Cutting a C₂₄H₁₄ hydrocarbon with one pentagon, four hexagons and one heptagon into fragments: lower bounds in the Hubbard model

The molecule is C₂₄H₁₄, with the SMILES C1=CC2=CC3=CC=CC=C3C3=CC4=C5C=CC=CC5=CC(=C1)C4=C23. Its 24 carbons, numbered in that order, have one π orbital each, and the 29 bonds are 1–2–…–22, 23–24, 1–22, 3–24, 5–10, 11–24, 13–23, 14–19 and 21–23. The Hamiltonian is H = −t Σ hᵢⱼ + U Σ nᵢ↑nᵢ↓, where hᵢⱼ = Σσ (c†ᵢσ cⱼσ + h.c.) hops along a bond. Here t = 1 and U = 3, so energies are in units of t.

We bound E₀, the lowest energy of this finite lattice model with 24 π electrons, using interacting pieces of at most seven atoms.

Bounds are rounded outwards (lower ones down, upper ones up), unless marked “about”. Gaps and percentages come from the printed numbers.

From above, the best determinant found, with Sᶻ = 1, gives −16.442 and a matrix-product state of bond dimension 300 gives E₀ ≤ −18.843, with a hopping energy of −29.6. For a lower bound, put xᵢ = nᵢ − 1 and qᵢ = xᵢ²/2. Since Σxᵢ = 0, the on-site terms equal 3Σqᵢ, and any multiple μΣxᵢ can be subtracted. If H is cut into pieces, E₀ is at least the sum of their lowest eigenvalues, each taken over all electron numbers N and spins S (Anderson's bound).

Start with the pentagons, hexagons and heptagons. Each term is shared equally among those of the six pieces that contain it. Here μ = 0. Like pieces share a row.

piece | how many | N, S | energy ≥
−(h₁₂ + h₁,₂₂ + h₂₃ + h₂₁,₂₂) − (1/2)(h₃,₂₄ + h₂₁,₂₃ + h₂₃,₂₄) + 3(q₁ + q₂ + q₂₂) + (3/2)(q₃ + q₂₁) + q₂₃ + q₂₄ | 1 | 7, 1/2 | −4.151
−(h₃₄ + h₄₅ + h₁₀,₁₁) − (1/2)(h₃,₂₄ + h₅,₁₀ + h₁₁,₂₄) + (3/2)(q₃ + q₅ + q₁₀ + q₁₁) + 3q₄ + q₂₄ | 2 | 6, 0 | −4.026
−(h₅₆ + h₆₇ + h₇₈ + h₈₉ + h₉,₁₀) − (1/2)h₅,₁₀ + (3/2)(q₅ + q₁₀) + 3(q₆ + q₇ + q₈ + q₉) | 2 | 6, 0 | −4.374
−(h₁₁,₁₂ + h₁₂,₁₃) − (1/2)(h₁₁,₂₄ + h₁₃,₂₃ + h₂₃,₂₄) + (3/2)(q₁₁ + q₁₃) + 3q₁₂ + q₂₃ + q₂₄ | 1 | 6, 0 | −2.771

So E₀ ≥ −4.151 − 2×4.026 − 2×4.374 − 2.771 = −23.722. The pieces' ground states disagree: ⟨h₃,₂₄⟩ is 0.60 in {1, 2, 3, 21, 22, 23, 24} but 1.33 in {3, 4, 5, 10, 11, 24} (the symmetry-averaged trial state has 0.99), and ⟨q₂₃⟩ is 0.159 in {1, 2, 3, 21, 22, 23, 24} but 0.218 in {11, 12, 13, 23, 24} (the trial state has 0.158). Moving a little of a term to the piece where it contributes the higher energy raises the sum.

The next table tunes the shares, then adds a free-electron piece that spans the whole graph (its minimum is −Σ|one-electron levels|), and then lets overlapping pieces trade terms Sᵢ·Sⱼ, xᵢxⱼ and longer hops that cancel in the sum. Each entry has its own tuned μ.

pieces | how many | atoms in each | equal | tuned | free piece | trades | gap/hopping energy | seconds
bonds | 29 | 2 | −42.79 | −42.73 | −29.47 | −29.47 | 36% | 4.4
stars (an atom and its neighbours) | 24 | 3–4 | −25.71 | −22.95 | −22.93 | −22.76 | 13% | 6.2
connected triples | 44 | 3 | −28.68 | −26.79 | −24.89 | −24.78 | 20% | 12
pentagons, hexagons and heptagons | 6 | 5–7 | −23.70 | −23.38 | −22.68 | −22.49 | 12% | 64
connected sets of four | 78 | 4 | −28.69 | −22.58 | −22.57 | −21.69 | 9.6% | 81
bonds with all their neighbours | 29 | 4–6 | −25.40 | −22.13 | −22.12 | −20.68 | 6.2% | 71

For the bonds with all their neighbours, the three steps remove 50%, 0.2% and 22% of the equal shares' gap. The connected sets of four end above the pentagons, hexagons and heptagons, although the latter have up to seven atoms. Without the free piece, the tuned bonds do worse than simply dropping U, which gives about −33.48.

Here is a whole certificate on the pentagons, hexagons and heptagons, with the shares from the column “free piece” rounded. Here μ = 0. Copies are images under the twofold symmetry of H. A piece's slack is its mean in the symmetry-averaged trial state less its bound.

piece | copies | N, S | energy ≥ | slack
−(h₁₂ + h₁,₂₂) − 0.8(h₂₃ + h₂₁,₂₂) − 0.5(h₃,₂₄ + h₂₁,₂₃) − 0.4h₂₃,₂₄ + 3(q₁ + q₂ + q₂₂) + 1.7(q₃ + q₂₁) + 1.4(q₂₃ + q₂₄) | 1 | 7, 1/2 | −3.315 | 0.624
−0.7(h₃₄ + h₄₅) − 0.2(h₃,₂₄ + h₁₁,₂₄) − 0.3(h₅,₁₀ + h₁₀,₁₁) + 1.3q₃ + 3q₄ + 1.5q₅ + 1.4q₁₀ + 1.1q₁₁ + 0.4q₂₄ | 2 | 6, 0 | −1.615 | 0.555
−0.7h₅₆ − 0.3h₅,₁₀ − (h₆₇ + h₇₈) − 0.9h₈₉ − 0.6h₉,₁₀ + 1.5q₅ + 3(q₆ + q₇ + q₈ + q₉) + 1.6q₁₀ | 2 | 6, 0 | −3.128 | 0.312
−0.7(h₁₁,₁₂ + h₁₂,₁₃) − 0.5(h₁₁,₂₄ + h₁₃,₂₃) − 0.4h₂₃,₂₄ + 1.9(q₁₁ + q₁₃) + 3q₁₂ + 1.2(q₂₃ + q₂₄) | 1 | 5, 1/2 | −1.688 | 0.440
−0.2(h₂₃ + h₂₁,₂₂ + h₂₃,₂₄) − 0.3(h₃₄ + h₃,₂₄ + h₄₅ + h₅₆ + h₁₁,₁₂ + h₁₁,₂₄ + h₁₂,₁₃ + h₁₃,₂₃ + h₁₈,₁₉ + h₁₉,₂₀ + h₂₀,₂₁ + h₂₁,₂₃) − 0.4(h₅,₁₀ + h₉,₁₀ + h₁₄,₁₅ + h₁₄,₁₉) − 0.1(h₈₉ + h₁₅,₁₆) − 0.7(h₁₀,₁₁ + h₁₃,₁₄) | 1 | free | −8.277 | 1.125

So E₀ ≥ −3.315 − 2×1.615 − 2×3.128 − 1.688 − 8.277 = −22.766. The slacks of all copies add up to 3.923, which is this certificate's gap, and 29% of that lies in the free piece. The best entry in the table of all the cuts gives −20.68 ≤ E₀ ≤ −18.843.